The anatomy of a DQG certificate for 1-chlorobutadiene (C₄H₅Cl), (4e, 4o)

The model geometry is planar Cs, with these bond lengths in Å: C1–C2 1.33; C2–C3 1.44; C3–C4 1.33; C4–Cl 1.72; C1–H1 1.08; C1–H2 1.08; C2–H3 1.08; C3–H4 1.08; C4–H5 1.08. Angles: C3–C2–C1 123°, C4–C3–C2 123°, Cl–C4–C3 123°, H3–C2–C1 120°, H1–C1–C2 122°, H2–C1–C2 122°, H4–C3–C2 117°, H5–C4–C3 123°. Dihedrals: C4–C3–C2–C1 180°, Cl–C4–C3–C2 180°, C3–C2–C1–H1 0°. H is the Coulomb Hamiltonian of 4 electrons in the 4 natural orbitals of a ¹A′ CASSCF/cc-pVDZ solution, with 21 inner orbitals (19 a′, 2 a″) kept full. This finite model is defined by its integrals in double precision, and its lower bounds say nothing about the continuum.

Orbitals (Cs labels; main atomic weights):
1 (a″): π(C–C); C3 2p 33%, C2 2p 32%, C4 2p 18%
2 (a″): π(C1–C2, C3–C4); C1 2p 33%, C4 2p 32%, C2 2p 17%
3 (a″): π*(C1–C2, C3–C4); C1 2p 33%, C4 2p 31%, C3 2p 18%
4 (a″): π*(C–C); C2/C3 2p 66%, C1 2p 17%

The determinant Φ with occupations |2200⟩ lies at −613.8538 hartree. E is H's lowest singlet eigenvalue, in millihartree (mEh) from there, and −E will be called the correlation energy. Which spin and symmetry blocks of the D, Q and G conditions carry the lower bound, and which squares hold its slack?

Energy bounds are rounded outwards (lower ones down, upper ones up). The gaps and percentages that follow come from the printed numbers, except the channels' shares in Φ and Ψ, which are rounded to add up to 100%.

⟨H⟩ is linear in the one- and two-electron density matrices (the moments), so its minimum under conditions that every state obeys is a lower bound, here certified in interval arithmetic. The minimizing moments are called the optimum. With annihilators a, occupations n = a†a and their total N, ⟨B†B⟩ ≥ 0 for any linear combination B of monomials aa (D), a†a† (Q) or a†a (G). For aaa (T1) or a†aa (T2), the three-electron terms cancel in ⟨B†B + BB†⟩ ≥ 0. T2′ is ⟨B†B + CC†⟩ ≥ 0, where C is of type a†aa and B adds single annihilators to it. The moments are spin-invariant, and obey the sum rules ⟨X(N − 4)⟩ = ⟨XS_z⟩ = 0 for X = 1 or a†a. So the 4 electrons form 3 singlet and 3 triplet pairs, as do the 4 holes. The singlet operators are P(p,q) = (a_p↑a_q↓ + a_q↑a_p↓)/√2, P(p,p) = a_p↑a_p↓ and C(p,q) = (a†_p↑a_q↑ + a†_p↓a_q↓)/√2, and the triplets are represented by R(p,q) = a_p↑a_q↑ and M(p,q) = a†_p↑a_q↓. Each condition thus splits into a singlet and a triplet channel, which are matrices with a row for each operator.

Full CI (20 ¹A′ functions) gives a state Ψ with the leading weights |2200⟩ 0.914, |1111⟩ 0.035, |2020⟩ 0.032, |0220⟩ 0.0066, |0202⟩ 0.0059, |2002⟩ 0.0047 and occupations 1.937, 1.888, 0.115, 0.059. Ψ proves E ≤ −55.7701 and is numerically exact, so a lower bound's gap to that is its own slack. DQG gives E ≥ −57.175 in 0.07 s, a gap of 1.4049 mEh, or 2.5% of the correlation energy.

The multipliers found write H − L = Σ w B†B, with L the bound and w ≥ 0 in mEh, up to the sum rules and the spin average. So in Φ the squares add up to −L = 57.175 mEh. These are the largest, with the leading terms of each normalized B (all such details are uncertified).
block | terms of B that annihilate Φ | its other terms | w | ⟨B†B⟩ in Φ | product
G triplet A′ | 0.72 M(1,4) − 0.59 M(2,3) − 0.23 M(1,2) + … | 0.19 M(3,2) − 0.13 M(4,1) + … | 446 | 0.052 | 23.2
G triplet A′ | 0.71 M(1,3) − 0.68 M(2,4) + … | −0.11 M(3,1) + 0.11 M(4,2) + … | 478 | 0.025 | 12.0
G singlet A′ | 0.70 C(1,3) − 0.67 C(2,4) + … | 0.16 C(3,1) − 0.15 C(4,2) + 0.06 C(2,2) − 0.06 C(1,1) | 144 | 0.048 | 6.91
Q singlet A′ | 0.74 P†(1,1) + 0.62 P†(2,2) + … | 0.19 P†(3,3) + 0.13 P†(4,4) + … | 78.0 | 0.052 | 4.06
That is 81% of the sum.

In Ψ they add up to the gap, and the bound would be exact if every B annihilated Ψ. These are the largest there.
block | terms of B that annihilate Φ | its other terms | w | ⟨B†B⟩ in Ψ | product
G singlet A′ | 0.58 C(3,4) − 0.54 C(1,2) − 0.42 C(2,3) + … | −0.08 C(3,2) + 0.02 C(4,1) | 568 | 0.00050 | 0.284
G triplet A′ | 0.72 M(1,4) − 0.59 M(2,3) − 0.23 M(1,2) + … | 0.19 M(3,2) − 0.13 M(4,1) + … | 446 | 0.00053 | 0.236
G singlet A′ | 0.99 C(1,4) + … | 0.11 C(4,1) + … | 65.1 | 0.0022 | 0.143
Q singlet A′ | 0.86 P†(1,2) + 0.47 P†(2,3) + … | −0.15 P†(3,4) + 0.02 P†(3,3) + … | 67.6 | 0.0019 | 0.128
That is 56% of the sum.

Each channel's share of those two sums, over all its squares before rounding, and the bound without it:
channel | rows | in Φ | in Ψ | E ≥ without it | factor on the gap
D singlet | 10 | 9% | 24% | −58.01 | ×1.59
D triplet | 6 | < 1% | 2% | −57.175 | ×1.00
Q singlet | 10 | 10% | 15% | −57.575 | ×1.28
Q triplet | 6 | < 1% | 1% | −57.175 | ×1.00
G singlet | 16 | 20% | 34% | −68.86 | ×9.32
G triplet | 16 | 61% | 24% | −59.38 | ×2.57

Without the G singlet, the optimum violates G, for example on orbitals 1 [π(C–C)], 2 [π(C1–C2, C3–C4)], 3 [π*(C1–C2, C3–C4)] and 4 [π*(C–C)]. Take B₁ = a†₃↑a₁↑, B₂ = a†₃↓a₁↓ and B₃ = a†₂↑a₄↑.
rounded mean of | Ψ | optimum
B₁†B₁ = n₁↑(1−n₃↑) = n₁↑ − n₁↑n₃↑ | 0.930 | 0.925
B₂†B₂ = n₁↓(1−n₃↓) = n₁↓ − n₁↓n₃↓ | 0.930 | 0.925
B₃†B₃ = (1−n₂↑)n₄↑ = n₄↑ − n₂↑n₄↑ | 0.017 | 0.032
B₁†B₂ = a†₁↑a₃↑a†₃↓a₁↓ = −a†₁↑a†₃↓a₃↑a₁↓ | 0.005 | 0.003
B₁†B₃ = a†₁↑a₃↑a†₂↑a₄↑ = a†₁↑a†₂↑a₄↑a₃↑ | 0.023 | 0.173
B₂†B₃ = a†₁↓a₃↓a†₂↑a₄↑ = a†₁↓a†₂↑a₄↑a₃↓ | 0.102 | 0.178
For B = B₁ + B₂ − 4B₃, the last column gives ⟨B†B⟩ = 0.925 + 0.925 + 16×0.032 + 2×0.003 − 8×0.173 − 8×0.178 = −0.440, against 1.142 in Ψ.

Without the G triplet, the optimum violates G, for example on orbitals 1 [π(C–C)], 2 [π(C1–C2, C3–C4)], 3 [π*(C1–C2, C3–C4)] and 4 [π*(C–C)]. Take B₁ = a†₄↑a₁↓, B₂ = a†₃↑a₂↓ and B₃ = a†₁↑a₄↓.
rounded mean of | Ψ | optimum
B₁†B₁ = n₁↓(1−n₄↑) = n₁↓ − n₁↓n₄↑ | 0.957 | 0.963
B₂†B₂ = n₂↓(1−n₃↑) = n₂↓ − n₂↓n₃↑ | 0.931 | 0.940
B₃†B₃ = (1−n₁↑)n₄↓ = n₄↓ − n₁↑n₄↓ | 0.018 | 0.030
B₁†B₂ = a†₁↓a₄↑a†₃↑a₂↓ = −a†₁↓a†₃↑a₄↑a₂↓ | −0.026 | −0.018
B₁†B₃ = a†₁↓a₄↑a†₁↑a₄↓ = −a†₁↑a†₁↓a₄↓a₄↑ | 0.080 | 0.146
B₂†B₃ = a†₂↓a₃↑a†₁↑a₄↓ = −a†₁↑a†₂↓a₄↓a₃↑ | −0.102 | −0.121
For B = B₁ − B₂ − 6B₃, the last column gives ⟨B†B⟩ = 0.963 + 0.940 + 36×0.030 + 2×0.018 − 12×0.146 − 12×0.121 = −0.185, against 0.404 in Ψ.

Without the D singlet, the optimum violates D, for example on orbitals 1 [π(C–C)], 2 [π(C1–C2, C3–C4)] and 3 [π*(C1–C2, C3–C4)]. Take B₁ = a₁↓a₁↑, B₂ = a₂↓a₂↑ and B₃ = a₃↓a₃↑.
rounded mean of | Ψ | optimum
B₁†B₁ = n₁↑n₁↓ | 0.951 | 0.958
B₂†B₂ = n₂↑n₂↓ | 0.927 | 0.938
B₃†B₃ = n₃↑n₃↓ | 0.040 | 0.043
B₁†B₂ = a†₁↑a†₁↓a₂↓a₂↑ | 0.020 | 0.025
B₁†B₃ = a†₁↑a†₁↓a₃↓a₃↑ | −0.080 | −0.097
B₂†B₃ = a†₂↑a†₂↓a₃↓a₃↑ | −0.175 | −0.191
For B = B₁ + 2B₂ + 9B₃, the last column gives ⟨B†B⟩ = 0.958 + 4×0.938 + 81×0.043 + 4×0.025 − 18×0.097 − 36×0.191 = −0.329, against 0.239 in Ψ.

Without the Q singlet, the optimum violates Q, for example on orbitals 1 [π(C–C)], 3 [π*(C1–C2, C3–C4)] and 4 [π*(C–C)]. Take B₁ = a†₄↑a†₄↓, B₂ = a†₃↑a†₃↓ and B₃ = a†₁↑a†₁↓.
rounded mean of | Ψ | optimum
B₁†B₁ = (1−n₄↑)(1−n₄↓) = 1 − n₄↑ − n₄↓ + n₄↑n₄↓ | 0.9533 | 0.9585
B₂†B₂ = (1−n₃↑)(1−n₃↓) = 1 − n₃↑ − n₃↓ + n₃↑n₃↓ | 0.9250 | 0.9362
B₃†B₃ = (1−n₁↑)(1−n₁↓) = 1 − n₁↑ − n₁↓ + n₁↑n₁↓ | 0.0140 | 0.0175
B₁†B₂ = a₄↓a₄↑a†₃↑a†₃↓ = a†₃↑a†₃↓a₄↓a₄↑ | 0.0185 | 0.0229
B₁†B₃ = a₄↓a₄↑a†₁↑a†₁↓ = a†₁↑a†₁↓a₄↓a₄↑ | −0.0801 | −0.1094
B₂†B₃ = a₃↓a₃↑a†₁↑a†₁↓ = a†₁↑a†₁↓a₃↓a₃↑ | −0.0802 | −0.0846
For B = B₁ + B₂ + 9B₃, the last column gives ⟨B†B⟩ = 0.9585 + 0.9362 + 81×0.0175 + 2×0.0229 − 18×0.1094 − 18×0.0846 = −0.1340, against 0.1639 in Ψ.

Adding three-index channels to DQG, one at a time:
added | rows | E ≥ | gap closed | seconds
T1 doublet | 20 | −55.7841 | 99.0% | 0.1
T1 quartet | 4 | −57.175 | 0% | 0.08
T2′ doublet | 68 | −55.7702 | 99.99% | 0.2
T2′ quartet | 24 | −55.7841 | 99.0% | 0.08
all four | 116 | −55.7702 | 99.99% | 0.2